Barta and Temple with polynomials for a linear-plus-quadratic potential in a disc

(a) A particle in the unit disc, with ψ = 0 on the boundary, has H = −∇² + V with V = 2r + 4r² (ħ²/2m = 1). E₀ is its lowest energy with angular momentum ℓ = 1. Enclose E₀.
(b) As in (a), with V = 2r + 20r².
(c) As in (a), with V = 2r + 30r².

Bounds are rounded outwards (lower ones down, upper ones up), the second level without V is rounded down, and energy variances are rounded up. Gaps and percentages come from the rounded numbers as printed.

(a) Writing ψ = re^(iθ)f(r) makes f a radial function in 4 dimensions, with ∇²f = f″ + 3f′/r and weight r³.

If f > 0 inside, Barta's inequality gives E₀ ≥ inf U, where U = Hf/f.

For f = (1 − r)(1 − r/3) = 1 − 4r/3 + r²/3, Hf = 4/r − 8/3 + 2r + 4r²/3 − 14r³/3 + 4r⁴/3, and
  r(3 − r)(1 − r)(U − 59/4) = 12 − 209r/4 + 65r² − 43r³/4 − 14r⁴ + 4r⁵ = (r − 1/2)²[4r(r − 5/4)² + (1175/32 − 28r)] + (289/32)(r − 19/34)² ≥ 0
so E₀ ≥ 59/4 = 14.75.

For f = (1 − r)(1 + r/3 − 2r²/3) = 1 − 2r/3 − r² + 2r³/3, Hf = 2/r + 8 − 8r + 8r²/3 − 14r³/3 − 8r⁴/3 + 8r⁵/3, and
  r(1 + r)(3 − 2r)(U − 127/8) = 6 − 141r/8 − 79r²/8 + 183r³/4 − 8r⁵ = (r − 1/2)²[r(1 − r)(16 + 8r) + 95r/4 + 453/64] + (1587/64)(r − 19/46)² ≥ 0
so E₀ ≥ 127/8 = 15.875.

Without V the second level of this sector is j² > 49, with j the second zero of the Bessel function of order 1. As
  V = 2r + 4r² ≥ 0
H's second level is E₁ ≥ 49 = ρ. If E₁ ≥ ρ, then (H − E₀)(H − ρ) ≥ 0, so a state of mean energy η < ρ and variance σ² gives Temple's bounds η − σ²/(ρ − η) ≤ E₀ ≤ η.

For f = 1 − 9r²/4 + 5r³/4, (H − 17)f = 1 − 67r/4 + 169r²/4 − 103r³/4 − 13r⁴/2 + 5r⁵. Averaging over the normalized measure, ⟨rⁿ⟩ = 4/(n + 4). Then
  ‖f‖² = ⟨1 − 9r²/2 + 5r³/2 + 81r⁴/16 − 45r⁵/8 + 25r⁶/16⟩ = 1 − 3 + 10/7 + 81/32 − 5/2 + 5/8 = 19/224
  (f, (H − 17)f) = ⟨1 − 67r/4 + 40r² + 211r³/16 − 245r⁴/2 + 463r⁵/4 − 281r⁶/16 − 155r⁷/8 + 25r⁸/4⟩ = 1 − 67/5 + 80/3 + 211/28 − 245/4 + 463/9 − 281/40 − 155/22 + 25/12 = 269/27720
  ‖(H − 17)f‖² = ⟨1 − 67r/2 + 5841r²/16 − 11735r³/8 + 42155r⁴/16 − 15585r⁵/8 − 859r⁶/16 + 3029r⁷/4 − 861r⁸/4 − 65r⁹ + 25r¹⁰⟩ = 1 − 134/5 + 1947/8 − 11735/14 + 42155/32 − 5195/6 − 859/40 + 3029/11 − 287/4 − 20 + 50/7 = 5641/36960
so η = 17 + (269/27720)/(19/224) = 160961/9405 and σ² = (5641/36960)/(19/224) − (1076/9405)² < 1.79. Thus E₀ ≥ 160961/9405 − 1.79/(49 − 160961/9405) > 17.058.

So 17.058 ≤ E₀ ≤ 17.115, a gap of 0.39% of the kinetic energy (14.7). Numerically (uncertified) E₀ ≈ 17.0877. On the same scale the lower bounds 14.750, 15.875 and 17.058 miss it by 16%, 8.2% and 0.20%, and the upper by 0.19%.

(b) For f = (1 − r)(1 − 3r/5) = 1 − 8r/5 + 3r²/5, Hf = 24/(5r) − 24/5 + 2r + 84r²/5 − 154r³/5 + 12r⁴, and
  r(5 − 3r)(U − 39/2) = 24 − 195r/2 + 137r²/2 + 94r³ − 60r⁴ = (r − 1/2)²[(1 − r)(26 + 60r) + 10/3] + (529/6)(r − 10/23)² ≥ 0
so E₀ ≥ 39/2 = 19.5.

As
  V = 2r + 20r² ≥ 0
H's second level is E₁ ≥ 49 = ρ.

For f = 1 − r − r²/2 + r³/2, (H − 22)f = 3/r − 18 + 33r/2 + 29r² − 32r³ − 9r⁴ + 10r⁵. Averaging over the normalized measure, ⟨rⁿ⟩ = 4/(n + 4). Then
  ‖f‖² = ⟨1 − 2r + 2r³ − 3r⁴/4 − r⁵/2 + r⁶/4⟩ = 1 − 8/5 + 8/7 − 3/8 − 2/9 + 1/10 = 23/504
  (f, (H − 22)f) = ⟨3/r − 21 + 33r + 23r² − 313r³/4 + 67r⁴/4 + 99r⁵/2 − 43r⁶/2 − 19r⁷/2 + 5r⁸⟩ = 4 − 21 + 132/5 + 46/3 − 313/7 + 67/8 + 22 − 43/5 − 38/11 + 5/3 = 19/3080
  ‖(H − 22)f‖² = ⟨9/r² − 108/r + 423 − 420r − 3855r²/4 + 2055r³ + 169r⁴ − 2513r⁵ + 832r⁶ + 1156r⁷ − 559r⁸ − 180r⁹ + 100r¹⁰⟩ = 18 − 144 + 423 − 336 − 1285/2 + 8220/7 + 169/2 − 10052/9 + 1664/5 + 4624/11 − 559/3 − 720/13 + 200/7 = 18646/45045
so η = 22 + (19/3080)/(23/504) = 28001/1265 and σ² = (18646/45045)/(23/504) − (171/1265)² < 9.06. Thus E₀ ≥ 28001/1265 − 9.06/(49 − 28001/1265) > 21.79.

So 21.79 ≤ E₀ ≤ 22.14, a gap of 2.3% of the kinetic energy (15.1). Numerically (uncertified) E₀ ≈ 22.007. On the same scale the lower bounds 19.50 and 21.79 miss it by 17% and 1.4%, and the upper by 0.88%.

(c) For f = (1 − r)(1 − 3r/5) = 1 − 8r/5 + 3r²/5, Hf = 24/(5r) − 24/5 + 2r + 134r²/5 − 234r³/5 + 18r⁴, and
  r(5 − 3r)(U − 21) = 24 − 105r + 73r² + 144r³ − 90r⁴ = (r − 2/5)²[(1 − r)(18 + 90r) + 127] + (4/5 − 13r/25) ≥ 0
so E₀ ≥ 21.

As
  V = 2r + 30r² ≥ 0
H's second level is E₁ ≥ 49 = ρ.

For f = 1 − r/2 − 3r²/2 + r³, (H − 25)f = 3/(2r) − 13 − r/2 + 133r²/2 − 43r³ − 43r⁴ + 30r⁵. Averaging over the normalized measure, ⟨rⁿ⟩ = 4/(n + 4). Then
  ‖f‖² = ⟨1 − r − 11r²/4 + 7r³/2 + 5r⁴/4 − 3r⁵ + r⁶⟩ = 1 − 4/5 − 11/6 + 2 + 5/8 − 4/3 + 2/5 = 7/120
  (f, (H − 25)f) = ⟨3/(2r) − 55/4 + 15r/4 + 351r²/4 − 177r³/2 − 487r⁴/4 + 365r⁵/2 + 13r⁶/2 − 88r⁷ + 30r⁸⟩ = 2 − 55/4 + 3 + 117/2 − 354/7 − 487/8 + 730/9 + 13/5 − 32 + 10 = 37/2520
  ‖(H − 25)f‖² = ⟨9/(4r²) − 39/r + 335/2 + 425r/2 − 7431r²/4 + 1845r³/2 + 22693r⁴/4 − 6456r⁵ − 3900r⁶ + 7688r⁷ − 731r⁸ − 2580r⁹ + 900r¹⁰⟩ = 9/2 − 52 + 335/2 + 170 − 2477/2 + 3690/7 + 22693/8 − 8608/3 − 1560 + 30752/11 − 731/3 − 10320/13 + 1800/7 = 9617/8008
so η = 25 + (37/2520)/(7/120) = 3712/147 and σ² = (9617/8008)/(7/120) − (37/147)² < 20.6. Thus E₀ ≥ 3712/147 − 20.6/(49 − 3712/147) > 24.38.

So 24.38 ≤ E₀ ≤ 25.26, a gap of 5.6% of the kinetic energy (15.6). Numerically (uncertified) E₀ ≈ 24.854. On the same scale the lower bounds 21.00 and 24.38 miss it by 25% and 3.0%, and the upper by 2.6%.